Raising a lower bound one operator at a time: 6 electrons in 4 orbitals of [CH₃S···CH₃···H]⁻ with C1 2.04 Å from S and 1.76 Å from H10

The reacting complex [CH₃S···CH₃···H]⁻, with C1 2.04 Å from S and 1.76 Å from H10, in a straight line. We keep 6 electrons in 4 localized RHF/cc-pVDZ orbitals, and freeze the other 30. Filled in the mean field: 1 = σ(C1–H10), 2 = σ(C1–S), 3 = p(S). Empty: 4 = σ*(S–C1–H10).

Let a_p and b_p remove an up and a down electron from orbital p, and E_pq = a_p†a_q + b_p†b_q. Then H = Σ h_pq E_pq + ½ Σ (pq|rs) (E_pq E_rs − δ_qr E_ps) is defined by these rounded integrals, with h_pq = h_qp and (pq|rs) = (qp|rs) = (rs|pq). Any others are set to zero. That can drop small repulsion integrals, apart from their mean field, which we add to h. With that and the rounding, this H is only a model of the active space. Energies are in millihartree.
h11 = −1264, h22 = −2004, h33 = −1666, h44 = −1325, h12 = 79, h14 = −128, h24 = −65
(11|11) = 489, (11|22) = 202, (11|33) = 149, (11|44) = 326, (22|22) = 527, (22|33) = 393, (22|44) = 404, (33|33) = 458, (33|44) = 280, (44|44) = 486
(12|12) = 10, (14|14) = 71, (23|23) = 30, (24|24) = 90, (34|34) = 9
(11|12) = −7, (11|14) = −84, (11|24) = −58, (22|12) = −9, (22|14) = 73, (22|24) = 32, (33|12) = 11, (33|14) = 47, (33|24) = 75, (44|12) = −32, (44|14) = 56, (44|24) = −76
(12|14) = −14, (12|24) = 25, (13|23) = 4, (13|34) = 2, (14|24) = −10, (23|34) = 15

E₀ is the lowest energy of this finite-basis H for N↑ = 3 up and N↓ = 3 down electrons. Write u_p = a_p†a_p and d_p = b_p†b_p for the occupations. ⟨H⟩ is linear in the moments, the expectation values of normal-ordered products, which make up the reduced density matrices (RDMs). As H is real, we can take the state to be real, so that a product and its adjoint have the same moment. We also average every state over exchanging up and down, so that ⟨d1⟩ = ⟨u1⟩ and so on. Minimizing ⟨H⟩ over all values of the moments that meet a chosen set of necessary conditions is a semidefinite program, and gives a lower bound (the variational 2-RDM method, or bootstrap).

The N-representability conditions that we impose are:
- Sum rules: ⟨(N↑ − 3)X⟩ = ⟨(N↓ − 3)X⟩ = 0, where X is 1, a_p†a_q or b_p†b_q.
- Box bounds: a product of occupations has a moment between 0 and 1, and any other moment is within ±0.5.
- ⟨A†A⟩ ≥ 0 for each single operator A that is a product of one or two creators or annihilators.
- The square O†O has ⟨O†O⟩ ≥ 0 for every real combination O of the operators in a chosen basis, so that their moment matrix ⟨A†B⟩ is positive semidefinite. It has a block for each way of changing N↑ and N↓, up to exchanging them: a†a (with b†b and 1), a†b, aa, ba, a†a†, a†b†, a and a†. Complete blocks give the P (pair), Q (hole pair) and G (particle–hole) conditions. With only two holes, Q alone would already be exact.

This H is small enough to diagonalize, so we do that first. To make a trial state, we take the main kets of the exact lowest state, and optimize and round their amplitudes. This trial state, which we don't normalize, gives an upper bound. In its kets, pq creates the singlet pair a_p†b_q† + a_q†b_p†, and pp creates a_p†b_p†.
ψ = 200|11 22 33⟩ − 14|11 33 44⟩ − 14|22 33 44⟩ + 3|14 22 33⟩ − 2|11 24 33⟩ − |11 22 44⟩ − |12 33 44⟩
Its energy is U ≈ −5509.429, and its correlation energy, counted from its first ket, is 11.4. The orbitals hold 1.99, 1.99, 2.00 and 0.02 electrons. By the gap we mean U minus the lower bound, and by a gain or loss a rise or fall of the lower bound. We also solve with complete blocks beforehand, and use that bound and E₀ to judge our progress and decide when to stop.

We start with the operators that act only within orbitals {1, 3} or {2, 4}:
Complete blocks: a, a†
Block a†a: 1, u1, a1†a3, u2, a2†a4, a3†a1, u3, a4†a2, u4, d1, b1†b3, d2, b2†b4, b3†b1, d3, b4†b2, d4
Block a†b: a1†b1, a1†b3, a2†b2, a2†b4, a3†b1, a3†b3, a4†b2, a4†b4
Block aa: a3a1, a4a2
Block ba: b1a1, b3a1, b2a2, b4a2, b1a3, b3a3, b2a4, b4a4
Block a†a†: a1†a3†, a2†a4†
Block a†b†: a1†b1†, a1†b3†, a2†b2†, a2†b4†, a3†b1†, a3†b3†, a4†b2†, a4†b4†
The bound is then −6229.

At each step we look for single operators or small groups that would rule out the current minimizer, and shortlist them, mainly by cheap estimates that use ψ. We try each candidate by solving again, and keep the one that raises the bound most per operator. Those that we show or work through are picked afterwards: the winner, and a sample that favours large gains and violations. Choices are made before rounding, and ties or very near ties are broken arbitrarily. Gains, losses and computed bounds follow from the rounded gaps, so a very small gain or loss shows as zero. Moments, matrix entries, weights and other diagnostics are each rounded from unrounded values, so they can disagree in the last digits, or show as zero when small. Numbers are computed in floating point unless they are called proved. Proved bounds are rounded outwards, and the windows between them come from the printed numbers, as do percentages. By the minimizer we mean the optimal moments, taken near their analytic centre if they aren't unique.

The dual solution is a certificate: it writes ⟨H⟩ as the bound plus nonnegative terms, such as weighted squares. A term's slack is its value in ψ, so the slacks add up to the gap and show where the bound, or ψ, falls short. In a tight certificate, an operator's square can therefore have a large weight only if the operator nearly annihilates ψ. A certificate's split into squares isn't unique, so squares that we quote in different places can come from different splits. In tables, O combines the new operators, and perhaps some already in the basis, so that its square has a negative average at the minimizer.

Step 1. The gap is 720. We try 50 candidates, and show 7.
Terms with most slack, taking at most one from each block: 524(0.5 − ⟨d1a1†a4⟩) has 254; the square of a1† − 0.31 a4† + … with weight 659 has 73.
The off-diagonal moments that lower the minimizer's energy most, relative to ψ, are ⟨d1a1†a4⟩ = 0.5 (0.01 in ψ; coefficient −336 in ⟨H⟩, counting every term with this moment), ⟨d2a1†a4⟩ = −0.5 (0.01 in ψ; coefficient 292 in ⟨H⟩) and ⟨d4a1†a4⟩ = −0.5 (0.00 in ψ; coefficient 224 in ⟨H⟩).
add | O | ⟨O†O⟩ | in ψ | gain
a1†a4 | a1†a4 − 0.8 b2†b4 + 0.7 a2†a4 | −1.4 | 0.01 | 493
a2†a1 | a2†a1 + 0.7 u3 − 0.7 d2 | −1.4 | 0.01 | 241
b2†b1 | b2†b1 − 0.7 u2 + 0.7 u3 | −1.4 | 0.01 | 241
b2†b3 | a3†a1 + b2†b3 | −1.0 | <0.01 | 71
a1†b4 | a1†b1 + a1†b4 | −1.5 | <0.01 | 470
b1a4 | b1a4 + b4a4 | −0.90 | 0.013 | 267
a1†b4† | a1†b1† − a1†b4† | −1.5 | <0.01 | 474
We keep a1†a4, which moves an electron from σ*(S–C1–H10) to σ(C1–H10). Since a1†a4 puts an electron into the nearly full σ(C1–H10), it nearly annihilates ψ, and its square averages to only 0.0051 there. The new certificate has a1†a4 in the square of a1†a4 − 0.91 d1 + 0.18 d2 + 0.73 + …, with weight 289, and its cross terms with a1†a4 supply 104 of the coefficient 292 of ⟨d2a1†a4⟩ in ⟨H⟩.

Step 2. The gap is 227.2. We try 40 candidates, and show 11.
Terms with most slack: 100(0.5 + ⟨a1†b4†b2a2⟩) has 50; 100(0.5 + ⟨a1†b2†b4a2⟩) has 50; 92(0.5 − ⟨d4a1†a2⟩) has 46.
(a) The minimizer has ⟨d4a1†a2⟩ = 0.5 (0.00 in ψ; coefficient −128 in ⟨H⟩), ⟨u1d4⟩ = 0.16 and ⟨u2d4⟩ = 0.17. For O = b4a1 − b4a2,
⟨O†O⟩ = ⟨u1d4⟩ + ⟨u2d4⟩ − 2⟨d4a1†a2⟩ = 0.16 + 0.17 − 1.00 = −0.67, against 0.009 in ψ.
Adding b4a1 would constrain ⟨a1†b4†b2a2⟩, ⟨d4a1†a2⟩ and ⟨a1†b4†b3a3⟩, whose box-bound terms have slack 50 + 46 + 4 = 100. It gains 102.3.
(b) The minimizer has ⟨a1†b2†b4a2⟩ = −0.5 (0.00 in ψ; coefficient 100 in ⟨H⟩), ⟨u1⟩ = 0.84, ⟨u4⟩ = 0.18, ⟨u1u2⟩ = 0.82 and ⟨u2u4⟩ = 0.17. For O = a2†a1 + b2†b4,
⟨O†O⟩ = [⟨u1⟩ − ⟨u1u2⟩] + [⟨u4⟩ − ⟨u2u4⟩] + 2⟨a1†b2†b4a2⟩ = 0.02 + 0.01 − 1.00 = −0.97, against 0.01 in ψ.
Adding a2†a1 would constrain ⟨a1†b4†b2a2⟩, ⟨a1†b2†b4a2⟩, ⟨d4a1†a2⟩, ⟨d3a1†a2⟩ and ⟨d1a1†a2⟩, whose box-bound terms have slack 50 + 50 + 46 + 40 + 4 = 190. It gains 196.0.
(c) For O = a2†a4 + b2†b1,
⟨O†O⟩ = [⟨u4⟩ − ⟨u2u4⟩] + [⟨u1⟩ − ⟨u1u2⟩] + 2⟨a1†b2†b4a2⟩ = 0.01 + 0.02 − 1.00 = −0.97, against 0.01 in ψ.
Adding b2†b1 would constrain ⟨a1†b4†b2a2⟩, ⟨a1†b2†b4a2⟩, ⟨d4a1†a2⟩, ⟨d3a1†a2⟩ and ⟨d1a1†a2⟩, whose box-bound terms have slack 50 + 50 + 46 + 40 + 4 = 190. It gains 195.6.
Gains from other candidates: a1†a2 → 171.3; a2†a3 → 22.6; a4†a3 → 5.3; b1†b2 → 166.6; a1†b4 → 110.7; a2†a3† → 9.7; a1†b4† → 112.3; a3†b2† → 43.9.
We keep a2†a1, which moves an electron from σ(C1–H10) to σ(C1–S). Since a2†a1 puts an electron into the nearly full σ(C1–S), it nearly annihilates ψ, and its square averages to only 0.0050 there. The new certificate has a2†a1 in the square of a2†a4 + 0.91 a2†a1 + 0.14 b2†b4 + 1.29 + …, with weight 388, and its cross terms with a2†a1 supply all of the coefficient 100 of ⟨a1†b2†b4a2⟩ in ⟨H⟩.

Step 3. The gap is 31.2. We try 45 candidates, and show 9.
Slack in each block or other part of the certificate, leaving out any that rounds to zero: box bounds 24.0, a†a 5.9, a†b 0.1, a†b† 1.2.
Terms with most slack: 16(0.5 + ⟨a1†b3†b2a3⟩) has 8; 16(0.5 + ⟨a1†b2†b3a3⟩) has 8.
(a) The minimizer has ⟨a1†b2†b3a3⟩ = −0.5 (0.00 in ψ; coefficient 16 in ⟨H⟩), ⟨u1⟩ = 0.96, ⟨u3⟩ = 1.00, ⟨u1d3⟩ = 0.96 and ⟨u2d3⟩ = 0.99. For O = a2†b3 − a3†b1,
⟨O†O⟩ = [⟨u3⟩ − ⟨u2d3⟩] + [⟨u1⟩ − ⟨u1d3⟩] + 2⟨a1†b2†b3a3⟩ = 0.01 + 0.00 − 1.00 = −0.99, against less than 0.01 in ψ.
Adding a2†b3 would constrain ⟨a1†b2†b3a3⟩, whose box-bound term has slack 8.0. It gains 8.0.
(b) The minimizer has ⟨a1†b3†b4a3⟩ = −0.5 (0.00 in ψ; coefficient 8 in ⟨H⟩) and ⟨u3d4⟩ = 0.05. For O = b4a3 + 0.4 b3a1,
⟨O†O⟩ = ⟨u3d4⟩ + 0.16⟨u1d3⟩ + 0.8⟨a1†b3†b4a3⟩ = 0.05 + 0.15 − 0.40 = −0.20, against 0.17 in ψ.
Adding b4a3 would constrain ⟨a1†b3†b4a3⟩, whose box-bound term has slack 4.0. It gains 2.2.
(c) The minimizer has ⟨u1u3⟩ = 0.96 and ⟨u2u3⟩ = 0.99. For O = a2†a3 + b3†b1,
⟨O†O⟩ = [⟨u3⟩ − ⟨u2u3⟩] + [⟨u1⟩ − ⟨u1u3⟩] + 2⟨a1†b2†b3a3⟩ = 0.01 + 0.00 − 1.00 = −0.99, against less than 0.01 in ψ.
Adding a2†a3 would constrain ⟨a1†b3†b2a3⟩ and ⟨a1†b2†b3a3⟩, whose box-bound terms have slack 8.0 + 8.0 = 16.0. It gains 15.7.
Gains from other candidates: a3†a2 → 15.9; a3†a4 → 8.3; b2†b3 → 15.7; b2†b3, b3†b2 and b3†b4 → 24.2; b3†b4 → 8.3; b1a4 → 5.1.
We keep a3†a2, which moves an electron from σ(C1–S) to p(S).

Step 4. The gap is 15.34. We try 38 candidates, and show 6.
Terms with most slack: the square of a2†a4 − 0.97 u2 + 0.9 a2†a1 + 1.74 + … with weight 334 has 4.2; 8.0(0.5 + ⟨a1†b4†b3a3⟩) has 4.0; 8.0(0.5 + ⟨a1†b3†b4a3⟩) has 4.0.
The minimizer has ⟨a1†b4†b3a3⟩ = −0.5 (0.00 in ψ; coefficient 8 in ⟨H⟩), ⟨u1d4⟩ = 0.04 and ⟨u3d3⟩ = 1.00. For O = b1a4 + 0.4 b3a3,
⟨O†O⟩ = ⟨u1d4⟩ + 0.16⟨u3d3⟩ + 0.8⟨a1†b4†b3a3⟩ = 0.04 + 0.16 − 0.40 = −0.20, against 0.17 in ψ.
Adding b1a4 would constrain ⟨a1†b4†b3a3⟩, whose box-bound term has slack 4.0. It gains 5.16.
Other candidates:
add | O | ⟨O†O⟩ | in ψ | gain
a3†a4 | a3†a4 + b3†b1 | −1.0 | <0.01 | 8.29
b3†b4 | a3†a1 + b3†b4 | −1.0 | <0.01 | 8.33
b4†b3 | a3†a1 + 0.4 b4†b3 | −0.25 | 0.16 | 6.34
a4†b3 | a3†b1 − 0.4 a4†b3 | −0.25 | 0.16 | 3.93
a1†b4† | a1†b4† + a3†b3† | −1.0 | <0.01 | 9.31
We keep a1†b4†, which puts a pair into σ(C1–H10) and σ*(S–C1–H10).

Step 5. The gap is 6.03. We try 36 candidates, and show 10.
Slack by part: box bounds 4.0, a†a 1.7, a†b 0.1, a†b† 0.2.
Terms with most slack: 8.0(0.5 + ⟨a1†b3†b4a3⟩) has 4.0; the square of u1 + 0.73 a1†a4 − 0.64 d1 − 0.78 + … with weight 348 has 1.7.
(a) The minimizer has ⟨a1†b3†b4a3⟩ = −0.5 (0.00 in ψ; coefficient 8 in ⟨H⟩), ⟨u1⟩ = 0.99, ⟨u3⟩ = 1.00, ⟨u1d4⟩ = 0.00 and ⟨u3d3⟩ = 1.00. For O = a3†b3 − 0.4 a4†b1,
⟨O†O⟩ = [⟨u3⟩ − ⟨u3d3⟩] + 0.16[⟨u1⟩ − ⟨u1d4⟩] + 0.8⟨a1†b3†b4a3⟩ = 0.00 + 0.16 − 0.40 = −0.24, against 0.16 in ψ.
Adding a4†b1 would constrain ⟨a1†b3†b4a3⟩, whose box-bound term has slack 4.0. It gains 5.66.
(b) The minimizer has ⟨u4⟩ = 0.01, ⟨u1d3⟩ = 0.99 and ⟨u3d4⟩ = 0.01. For O = a3†b1† + a4†b3†,
⟨O†O⟩ = [1 − ⟨u1⟩ − ⟨u3⟩ + ⟨u1d3⟩] + [1 − ⟨u3⟩ − ⟨u4⟩ + ⟨u3d4⟩] + 2⟨a1†b3†b4a3⟩ = 0.00 + 0.00 − 1.00 = −1.00, against 0 in ψ.
Adding a4†b3† would constrain ⟨a1†b3†b4a3⟩, whose box-bound term has slack 4.0. It gains 4.00.
(c) The minimizer has ⟨u1u3⟩ = 0.99 and ⟨u3u4⟩ = 0.01. For O = a1†a3 + 0.4 b4†b3,
⟨O†O⟩ = [⟨u3⟩ − ⟨u1u3⟩] + 0.16[⟨u3⟩ − ⟨u3u4⟩] + 0.8⟨a1†b3†b4a3⟩ = 0.01 + 0.16 − 0.40 = −0.23, against 0.16 in ψ.
Adding b4†b3 would constrain ⟨a1†b3†b4a3⟩, whose box-bound term has slack 4.0. It gains 3.38.
Gains from other candidates: a3†a4 → 4.01; b3†b4 → 4.00; b4†b1 → 1.83; a1†b4 → 4.09; b4a3 → 3.14; b3a4 → 3.14; a3†b4† → 4.00.
We keep a4†b1, which moves an electron from σ(C1–H10) to σ*(S–C1–H10) and flips its spin. The new certificate has a4†b1 in the square of a2†b4 + 0.34 a1†b1 − 0.29 a2†b2 − 0.27 a3†b3 + 0.03 a4†b1 + …, with weight 560, and its cross terms with a4†b1 supply all of the coefficient 8 of ⟨a1†b3†b4a3⟩ in ⟨H⟩.

If a square averages to −v at the minimizer, forcing it up to zero should raise the bound by about kv²/2, where k is its stiffness. A new operator often gains more than that, since it allows other squares too. One extra solve gives the stiffness of every square: 1/k = gᵀ(∇²Φ)⁻¹g, where g is the gradient of that average with respect to the independent moments, and Φ = −μ Σ log det is the interior-point solver's barrier, summed over the blocks and scalar inequalities, at the central path's point with μ = gap/200. These estimates can be a poor guide, so we leave them out at steps where box bounds account for much of the gap, and out of a step's table, or its set of worked examples, if that has an estimate far above the gap.

Step 6. The gap is 0.366. We try 31 candidates, and show 9.
(a) The minimizer has ⟨a1†b2†b4a4⟩ = 0.017 (0.005 in ψ; coefficient −40 in ⟨H⟩). For A = a1†a4, B = a2†a4, C = b4†b1 and D = b4†b2,
⟨A†A⟩ = ⟨u4⟩ − ⟨u1u4⟩ = 0.0054
⟨A†B⟩ = −⟨u4a1†a2⟩ = −0.0003, ⟨B†B⟩ = ⟨u4⟩ − ⟨u2u4⟩ = 0.0052
⟨A†C⟩ = ⟨a1†b1†b4a4⟩ = −0.071, ⟨B†C⟩ = ⟨a1†b2†b4a4⟩ = 0.017, ⟨C†C⟩ = ⟨u1⟩ − ⟨u1u4⟩ = 0.99
⟨A†D⟩ = ⟨a1†b2†b4a4⟩ = 0.017, ⟨B†D⟩ = ⟨a2†b2†b4a4⟩ = −0.069, ⟨C†D⟩ = ⟨a1†a2⟩ − ⟨u4a1†a2⟩ = 0.00, ⟨D†D⟩ = ⟨u2⟩ − ⟨u2u4⟩ = 0.99
So O = A − B + 0.1C − 0.1D has ⟨O†O⟩ = −0.0038, against 0.0019 in ψ.
Adding b4†b1 would give the enlarged matrix the lowest eigenvalue −0.0024, whose eigenvector's square has stiffness 84000, which suggests a gain of 0.24. It gains 0.294.
(b) The minimizer has ⟨a1†b3†b4a3⟩ = −0.007 (0.000 in ψ; coefficient 8 in ⟨H⟩). For A = a3†b1† and B = a4†b3†,
⟨A†A⟩ = 1 − ⟨u1⟩ − ⟨u3⟩ + ⟨u1d3⟩ = 0
⟨A†B⟩ = ⟨a1†b3†b4a3⟩ = −0.007, ⟨B†B⟩ = 1 − ⟨u3⟩ − ⟨u4⟩ + ⟨u3d4⟩ = 0.000
So O = A + B has ⟨O†O⟩ = −0.014, against 0 in ψ.
Adding a4†b3† would give eigenvalue −0.0073 and stiffness 1700, so we expect 0.045. It gains 0.041.
(c) The minimizer has ⟨a1†b3†b4a3⟩ = −0.007 (0.000 in ψ; coefficient 8 in ⟨H⟩). For A = a3†b3 and B = a1†b4,
⟨A†A⟩ = ⟨u3⟩ − ⟨u3d3⟩ = 0.000
⟨A†B⟩ = −⟨a1†b3†b4a3⟩ = 0.0074, ⟨B†B⟩ = ⟨u4⟩ − ⟨u1d4⟩ = 0.005
So O = A − 0.7B has ⟨O†O⟩ = −0.0079, against 0.0024 in ψ.
Adding a1†b4 would give eigenvalue −0.0074 and stiffness 2100, so we expect 0.057. It gains 0.263.
Gains from other candidates: a1†a4† → 0.014; a2†a3† → 0.014; a1†b2† → 0.324; a2†b1† → 0.301; a3†b2† → 0.034; a3†b4† → 0.041.
We keep a1†b2†, which puts a pair into σ(C1–H10) and σ(C1–S). The new certificate has a1†b2† in the square of a1†b2† − 0.41 a1†b4† − 0.1 a2†b2† + 0.07 a4†b2† + …, with weight 653, and its cross terms with a1†b2† supply 91 of the coefficient 292 of ⟨d2a1†a4⟩ in ⟨H⟩.

With 6 operators added, the bound is −5509.471 and the gap is 0.042. We stop here, because little is left to gain in this way.

To judge what completing one block would gain, we can add up kv²/2 over the negative eigenvectors that it would have at the last minimizer:
block | lowest eigenvalue | Σ kv²/2 | gain
a†a | −0.0038 | 0.078 | 0.036
a†b | −0.0036 | 0.051 | 0.036
aa | 0.0043 | 0 | 0.000
ba | 0.0001 | 0 | 0.000
a†a† | −0.000080 | 0.006 | 0.016
a†b† | −0.0041 | 0.045 | 0.036
Completing every block, which gives all of P, Q and G, would leave a gap of 0.006. Adding the T1 and T2 conditions as well, ⟨O†O + OO†⟩ ≥ 0 for every cubic O, would leave 0.006.

To see which of the first 5 choices still matter, we take each out of the final basis in turn:
operators | gain when added | loss if removed now
a1†a4 | 493 | 5.26
a2†a1 | 196.0 | 0.006
a3†a2 | 15.9 | 8.03
a1†b4† | 9.31 | 10.79
a4†b1 | 5.66 | 4.11

Call an orbital full if it holds over 1.5 electrons in ψ, empty if under 0.5, and otherwise half-full. This is what the bound loses when a whole class of operators is taken out of the basis, leaving aside the constant and any linear operators:
takes electrons from | puts them into | operators | loss
full | full | 17 | 405
empty | full | 4 | 56.4
full | empty | 4 | 4.92
empty | empty | 3 | 80.1
full, full | – | 6 | 0.000
empty, full | – | 3 | 0.000
empty, empty | – | 1 | 0.000
– | full, full | 7 | 70.6
– | empty, full | 4 | 31.9
– | empty, empty | 1 | 5.74

The sum-of-squares certificate for the conditions that we chose, rounded to rational numbers and verified in exact arithmetic, proves E₀ ≥ −5509.472. These are some of its main squares:
weight | operator | slack
1033 | a1†b1† − 0.25 a1†b4† + 0.07 a4†b4† − 0.06 a4†b2† + … | 0.001
651 | a1†b2† − 0.43 a1†b4† − 0.1 a2†b2† + 0.1 a2†b4† + … | 0.001
497 | a2†b2† − 0.12 a2†b4† − 0.1 a4†b2† + 0.07 a4†b4† + … | 0.0005
443 | b2†b4 − 0.49 d2 − 0.46 d1 + 0.62 + … | 0.005
290 | a2†b4 + 0.19 a4†b4 − 0.17 a2†b2 − 0.07 a4†b2 + … | 0.001
221 | d2 + 0.98 d4 + 0.63 d1 − 1.27 + … | 0.016
To see why a1†b1† and a4†b4† go together, note that a1†b1†|22 33 44⟩ = a4†b4†|11 22 33⟩. These kets have amplitudes −14 and 200 in ψ, so they cancel in a1†b1† + 0.07 a4†b4†. Its square averages to 0 in ψ, against 0.0048 for a1†b1† alone.
Note that a2†b2†|11 33 44⟩ = a4†b4†|11 22 33⟩. These kets have amplitudes −14 and 200 in ψ, so they cancel in a2†b2† + 0.07 a4†b4†. Its square averages to 0 in ψ, against 0.0048 for a2†b2† alone.
Note that d2|11 22 33⟩ = |11 22 33⟩. So this ket of ψ is annihilated by d2 − 1. Its square averages to 0.005 in ψ, against 1.0 for d2 alone.

With the trial state, we have proved −5509.472 ≤ E₀ ≤ −5509.429, a window of 0.043, or 0.38% of ψ's correlation energy. Our earlier diagonalization gave E₀ ≈ −5509.435, so the lower bound is off by 0.037 and the upper by 0.006.